The ground-state spin of Mn₁₀Fe₆ as a 16-site fragment of the body-centred cubic lattice

Sites 1, 2, 4, 5, 7, 10, 12, 13, 15, 16 are Mn³⁺ (s = 2); sites 3, 6, 8, 9, 11, 14 are Fe³⁺ (s = 5/2). H = Σ J Sᵢ·Sⱼ over 28 bonds (model values, cm⁻¹):
J = 20 on 3–8, 3–9, 6–8, 6–9, 8–11, 8–14, 9–11, 9–14
J = 10 on 1–3, 2–6, 3–7, 4–9, 5–8, 6–10, 7–11, 8–13, 9–12, 10–14, 11–15, 14–16
J = 6 on 1–4, 2–5, 12–15, 13–16
J = −4 on 4–7, 5–10, 7–12, 10–13
Without diagonalizing, which total spin from 0 to 35 has the least energy E(S)? M is the total Sᶻ.

Bounds, including those in the coupled state's steps, are rounded outwards (lower ones down, upper ones up) unless marked “about”. Differences and the percentage come from the printed bounds.

Lieb–Mattis fails on the loop 1–3–7–4–1, with its 3 antiferromagnetic bonds. A best collinear state turns 3, 4, 5, 6, 11, 12, 13, 14 down and frustrates 4–7, 5–10, 7–12, 10–13, for an energy −1760 + 2×64 = −1632 and |M| = 1.

S(A) sums the spins on the sites A, and a ⊗ b → c gives the sizes of two spins and of their sum. In a coupled state Sᵢ acts as gᵢS(A) (projection theorem), with g = 1 at first. Joining A to B adds the energy K times the product S(A)·S(B), where K = Σ J gᵢgⱼ over the bonds between them:
  Align S(1,7,8,15,16) to 21/2: g = 4/21 for s = 2 and 5/21 for s = 5/2.
  Align S(3,11) to 5: g = 1/2.
  Align S(4,6,12,14) to 9: g = 2/9 for s = 2 and 5/18 for s = 5/2.
  Align S(5,13) to 4: g = 1/2.
  S(4,6,12,14) with S₁₀, 9 ⊗ 2 → 7: product (56 − 90 − 6)/2 = −20, K = 2×10×(5/18) = 50/9, energy −1000/9; g scales by (90 − 20)/56 = 5/4 and −1/4.
  S(3,11) with S(4,6,10,12,14), 5 ⊗ 7 → 12: product (156 − 30 − 56)/2 = 35, K = 0, energy 0; g scales by (30 + 35)/156 = 5/12 and 7/12.
  S(3,4,6,10,11,12,14) with S₉, 12 ⊗ 5/2 → 19/2: product (99.75 − 156 − 8.75)/2 = −32.5, K = 2×20×(5/24) + 2×10×(35/216) + 2×20×(175/864) = 2125/108, energy < −639.46; g scales by (156 − 32.5)/99.75 = 26/21 and −5/21.
  S(3,4,6,9,10,11,12,14) with S(5,13), 19/2 ⊗ 4 → 27/2: product (195.75 − 99.75 − 20)/2 = 38, K = −2×4×(−13/72)×(1/2) = 13/18, energy 247/9; g scales by (99.75 + 38)/195.75 = 19/27 and 8/27.
  S(1,7,8,15,16) with S(3,4,5,6,9…14), 21/2 ⊗ 27/2 → 3: product (12 − 120.75 − 195.75)/2 = −152.25, K > 6.11074, energy < −930.36; g scales by (120.75 − 152.25)/12 = −21/8 and 29/8.
  S(1,3…16) with S₂, 3 ⊗ 2 → 1: product (2 − 12 − 6)/2 = −8, K = 6×(29/54) + 10×(179075/279936) > 9.619, energy < −76.95.
So min E ≤ −1000/9 − 639.46 + 247/9 − 930.36 − 76.95 < −1730.4, with S = 1. A matrix-product state certifies E(1) ≤ −1767.7. Any sector with a lower bound above that is out.

Split H − 46M into solvable pieces, whose minima add up to a lower bound. M′ is a piece's own M:
  6 S₁·S₃ − 14M′ is least at 2 ⊗ 5/2 → 3/2: 6×(−5.5) − 14×(3/2) = −54; likewise S₂·S₆, S₁₁·S₁₅ and S₁₄·S₁₆
  6 S₁·S₄ − 18M′ is least at 2 ⊗ 2 → 2: 6×(−3) − 18×2 = −54; likewise S₂·S₅, S₁₂·S₁₅ and S₁₃·S₁₆
  −4 S₄·S₇ is least at 2 ⊗ 2 → 4: 4×(−4) = −16; likewise S₅·S₁₀, S₇·S₁₂ and S₁₀·S₁₃
  4 S₃·S(1,7) − 14M′ is least at 5/2 ⊗ 4 → 5/2: 4×(−10) − 14×(5/2) = −75; likewise S₆·S(2,10), S₁₁·S(7,15) and S₁₄·S(10,16)
  8 S₈·S(5,13) − 28M′ is least at 5/2 ⊗ 4 → 5/2: 8×(−10) − 28×(5/2) = −150; likewise S₉·S(4,12)
  2 S₈·S(3,5,6,11,13,14) is least at 5/2 ⊗ 14 → 23/2: 2×(−37.5) = −75; likewise S₉·S(3,4,6,11,12,14)
  3 S(3,11)·S(7,8) − 10M′ is least at 5 ⊗ 9/2 → 5/2: 3×(−23) − 10×(5/2) = −94; likewise S(6,14)·S(9,10)
  3 S(3,11)·S(7,9) − 8M′ is least at 5 ⊗ 9/2 → 5/2: 3×(−23) − 8×(5/2) = −89; likewise S(6,14)·S(8,10)
  15 S(8,9)·S(3,6,11,14) is least at 5 ⊗ 10 → 5: 15×(−55) = −825
Bonds in several pieces get their full J: 6 + 4 = 10 on 1–3; 4 + 2×3 = 10 on 3–7; 15 + 3 + 2 = 20 on 3–8, 3–9; 8 + 2 = 10 on 4–9 (and bonds equivalent by symmetry). The pieces' fields total 18 + 2×14 = 46 on 1, 2, 15, 16; 2×14 + 10 + 8 = 46 on 3, 6, 7, 10, 11, 14; 28 + 18 = 46 on 4, 5, 12, 13; 28 + 10 + 8 = 46 on 8, 9. The sum is −4×54 − 4×54 − 4×16 − 4×75 − 2×150 − 2×75 − 2×94 − 2×89 − 825 = −2437, so at M = S, E(S) ≥ −2437 + 46S. That reaches −1767.7 at S ≈ 14.55, and excludes S ≥ 15.

A moment bound minimizes ⟨H⟩ requiring only ⟨O†O⟩ ≥ 0 for spin polynomials O of a given degree, and that S² acts as S(S+1) in the moments used. Optimality adds two facts about a sector's lowest state: ⟨[H, Sᵢ·Sⱼ×Sₖ]⟩ = 0, and ⟨[O, [H, O]]⟩ ≥ 0 for O = Σ c Sᵢ·Sⱼ. Certified bounds on E(S) (costs are for S = 1), with a dash where one wasn't run:
S | multiplets | degree 1 (31 moments, <0.1 s) ≥ | degree 2 (1283, 3 s) ≥ | + optimality (1283, 6 s) ≥ | trial ≤
0 | 3.7×10⁸ | −2292.9 | −1750.7 | −1750.1 | −1747.3
1 | 1.1×10⁹ | −2316.8 | −1769.7 | −1769.2 | −1767.7
2 | 1.7×10⁹ | −2313.9 | −1766.8 | −1766.4 | −1764.3
3 | 2.3×10⁹ | −2309.4 | −1762.2 | – | –
4 | 2.6×10⁹ | −2303.3 | −1755.8 | – | –
5 | 2.8×10⁹ | −2295.5 | −1747.5 | – | –
6 | 2.9×10⁹ | −2285.8 | −1737.1 | – | –
7 | 2.8×10⁹ | −2274.2 | −1724.5 | – | –
8 | 2.6×10⁹ | −2260.5 | −1709.6 | – | –
9 | 2.3×10⁹ | −2244.5 | −1692.2 | – | –
10 | 1.9×10⁹ | −2226.2 | −1672.1 | – | –
11 | 1.6×10⁹ | −2205.4 | −1649.3 | – | –
12 | 1.3×10⁹ | −2182.0 | −1623.6 | – | –
13 | 9.8×10⁸ | −2155.9 | −1594.7 | – | –
14 | 7.2×10⁸ | −2126.8 | −1562.5 | – | –
The spins not listed are already excluded.

Degree 1 removes none; degree 2 removes S = 0 and 2 to 14. E(1) is enclosed to 1.5 cm⁻¹ (0.085% of 1767.7). So the ground state has S = 1, as the collinear state suggests. The lowest level of another spin lies between −1766.4 + 1767.7 = 1.3 and −1764.3 + 1769.2 = 4.9 cm⁻¹ higher. In H − hM, no higher spin crosses before h = 1.3 cm⁻¹, about 1.4 T at g = 2 (0.9337 cm⁻¹ per tesla).

Uncertified mean ⟨Sᶻᵢ⟩ at M = S = 1 in the last relaxation (trial state in brackets): −0.97 (−0.97) on {1,2,15,16}, 1.19 (1.20) on {3,6,11,14}, 1.08 (1.08) on {4,5,12,13}, −0.93 (−0.94) on {7,10}, −1.18 (−1.19) on {8,9}. Over all sites they add up to M, apart from rounding.